Fe²⁴⁺ in a plasma of screening length 5/26

In atomic units and in the continuum, two electrons around a fixed nucleus have H = Σ (pᵢ²/2 − 26y(rᵢ)) + Σ y(rᵢⱼ), with y = e^(−5.2r)/r and one pair. Bound the lowest energy E.

Final and intermediate bounds are rounded outwards (lower ones down, upper ones up). Gaps come from the printed bounds.

1. Hulthén's potential. The s levels of Hulthén's −26δ/(e^(δr) − 1) are −(26/k − kδ/2)₊²/2, for k = 1, 2, …. The same formula with k > ℓ bounds the others, as lowering the centrifugal 1/r² to δ²/(4 sinh²(δr/2)) keeps it solvable. With δ = 5.2 that potential lies below −26y, so without repulsion E ≥ −2·23.4²/2 = −547.56.
δ = 10.4 fits better: with x = 5.2r, y exceeds δ/(e^(δr) − 1) by 5.2e^(−x)(1/x − 1/sinh x) ≤ 5.2x·e^(−x)/6 < 5.2/16. That costs at most 8.45 a particle, and E ≥ −2·(20.8²/2 + 8.45) = −449.54.

2. Bazley's projection. That potential's ground state is (e^(−20.8r) − e^(−31.2r))/r, at −216.32, and everything else lies at least 212.94 higher. In it
⟨e^(5.2r)⟩ = (1/36.4 − 2/46.8 + 1/57.2)/(1/41.6 − 2/52 + 1/62.4) ≤ 1.386,
⟨r·e^(5.2r)⟩ = (1/36.4² − 2/46.8² + 1/57.2²)/(1/41.6 − 2/52 + 1/62.4) ≤ 0.09188.
As 1/y(r₁₂) ≤ (r₁ + r₂)e^(5.2(r₁ + r₂)), Cauchy–Schwarz makes y(r₁₂) at least 1/(2·1.386·0.09188) ≥ 3.926 times the projector on two such orbitals. With n particles in the orbital, the extra energy is at least 3.926 (n = 2), 212.94 (n = 1) or 2·212.94 (n = 0). So E ≥ −449.54 + 3.926 ≥ −445.62.

3. Trial states. In e^(−26r), ⟨y(r)⟩ = 4·26³/57.2² ≥ 21.4876. The distance u = r₁₂ has the density (8788u² + 456976u³ + 23762752u⁴/3)e^(−52u), so ⟨y(r₁₂)⟩ = 26³/(2·57.2²) + 2·26⁴/57.2³ + 4·26⁵/57.2⁴ ≤ 12.010. Hence E ≤ 2·(26²/2 − 26·21.4876) + 12.010 ≤ −429.34.
In e^(−25r), ⟨y(r)⟩ = 4·25³/55.2² ≥ 20.5117 and ⟨y(r₁₂)⟩ = 25³/(2·55.2²) + 2·25⁴/55.2³ + 4·25⁵/55.2⁴ ≤ 11.417. Hence E ≤ 2·(25²/2 − 26·20.5117) + 11.417 ≤ −430.19.

Result: −445.62 ≤ E ≤ −430.19. Relative to the trial state's total binding, 430.19, the gaps are 27.3% (δ = 5.2), 4.5% (δ = 10.4) and 3.6% (Bazley). With one particle fewer the energy is at least −(216.32 + 8.45) = −224.77, so the last one is bound by at least 205.42.

Second case. Two electrons around a fixed nucleus have H = Σ (pᵢ²/2 − 26y(rᵢ)) + Σ y(rᵢⱼ), with y = e^(−9.1r)/r and one pair.

1. Hulthén's potential. With δ = 9.1 that potential lies below −26y, so without repulsion E ≥ −2·21.45²/2 ≥ −460.11.
δ = 18.2 fits better: with x = 9.1r, y exceeds δ/(e^(δr) − 1) by 9.1e^(−x)(1/x − 1/sinh x) ≤ 9.1x·e^(−x)/6 < 9.1/16. That costs at most 14.788 a particle, and E ≥ −2·(16.9²/2 + 14.788) ≥ −315.19.

2. Bazley's projection. That potential's ground state is (e^(−16.9r) − e^(−35.1r))/r, at −142.805, and everything else lies at least 142.805 higher. In it
⟨e^(9.1r)⟩ = (1/24.7 − 2/42.9 + 1/61.1)/(1/33.8 − 2/52 + 1/70.2) ≤ 1.906,
⟨r·e^(9.1r)⟩ = (1/24.7² − 2/42.9² + 1/61.1²)/(1/33.8 − 2/52 + 1/70.2) ≤ 0.1528.
As 1/y(r₁₂) ≤ (r₁ + r₂)e^(9.1(r₁ + r₂)), Cauchy–Schwarz makes y(r₁₂) at least 1/(2·1.906·0.1528) ≥ 1.716 times the projector on two such orbitals. With n particles in the orbital, the extra energy is at least 1.716 (n = 2), 142.805 (n = 1) or 2·142.805 (n = 0). So E ≥ −315.19 + 1.716 ≥ −313.48.

3. Trial states. In e^(−26r), ⟨y(r)⟩ = 4·26³/61.1² ≥ 18.8320. The distance u = r₁₂ has the density (8788u² + 456976u³ + 23762752u⁴/3)e^(−52u), so ⟨y(r₁₂)⟩ = 26³/(2·61.1²) + 2·26⁴/61.1³ + 4·26⁵/61.1⁴ ≤ 9.7709. Hence E ≤ 2·(26²/2 − 26·18.8320) + 9.7709 ≤ −293.49.
In e^(−24r), ⟨y(r)⟩ = 4·24³/57.1² ≥ 16.9598 and ⟨y(r₁₂)⟩ = 24³/(2·57.1²) + 2·24⁴/57.1³ + 4·24⁵/57.1⁴ ≤ 8.6805. Hence E ≤ 2·(24²/2 − 26·16.9598) + 8.6805 ≤ −297.22.

Result: −313.48 ≤ E ≤ −297.22. Relative to the trial state's total binding, 297.22, the gaps are 54.8% (δ = 9.1), 6.0% (δ = 18.2) and 5.5% (Bazley). With one particle fewer the energy is at least −(142.805 + 14.788) ≥ −157.60, so the last one is bound by at least 139.62.

Third case. Two electrons around a fixed nucleus have H = Σ (pᵢ²/2 − 26y(rᵢ)) + Σ y(rᵢⱼ), with y = e^(−13r)/r and one pair.

1. Hulthén's potential. With δ = 13 that potential lies below −26y, so without repulsion E ≥ −2·19.5²/2 = −380.25.
δ = 26 fits better: with x = 13r, y exceeds δ/(e^(δr) − 1) by 13e^(−x)(1/x − 1/sinh x) ≤ 13x·e^(−x)/6 < 13/16. That costs at most 21.125 a particle, and E ≥ −2·(13²/2 + 21.125) = −211.25.

2. Bazley's projection. That potential's ground state is (e^(−13r) − e^(−39r))/r, at −84.5, and everything else lies at least 84.5 higher. In it
⟨e^(13r)⟩ = (1/13 − 2/39 + 1/65)/(1/26 − 2/52 + 1/78) = 3.2,
⟨r·e^(13r)⟩ = (1/13² − 2/39² + 1/65²)/(1/26 − 2/52 + 1/78) ≤ 0.3775.
As 1/y(r₁₂) ≤ (r₁ + r₂)e^(13(r₁ + r₂)), Cauchy–Schwarz makes y(r₁₂) at least 1/(2·3.2·0.3775) ≥ 0.4139 times the projector on two such orbitals. With n particles in the orbital, the extra energy is at least 0.4139 (n = 2), 84.5 (n = 1) or 2·84.5 (n = 0). So E ≥ −211.25 + 0.4139 ≥ −210.84.

3. Trial states. In e^(−26r), ⟨y(r)⟩ = 4·26³/65² = 16.64. The distance u = r₁₂ has the density (8788u² + 456976u³ + 23762752u⁴/3)e^(−52u), so ⟨y(r₁₂)⟩ = 26³/(2·65²) + 2·26⁴/65³ + 4·26⁵/65⁴ = 8.0704. Hence E ≤ 2·(26²/2 − 26·16.64) + 8.0704 ≤ −181.20.
In e^(−22.4r), ⟨y(r)⟩ = 4·22.4³/57.8² ≥ 13.4570 and ⟨y(r₁₂)⟩ = 22.4³/(2·57.8²) + 2·22.4⁴/57.8³ + 4·22.4⁵/57.8⁴ ≤ 6.3109. Hence E ≤ 2·(22.4²/2 − 26·13.4570) + 6.3109 ≤ −191.69.

Result: −210.84 ≤ E ≤ −191.69. Relative to the trial state's total binding, 191.69, the gaps are 98.4% (δ = 13), 10.2% (δ = 26) and 10.0% (Bazley). With one particle fewer the energy is at least −(84.5 + 21.125) ≥ −105.63, so the last one is bound by at least 86.06.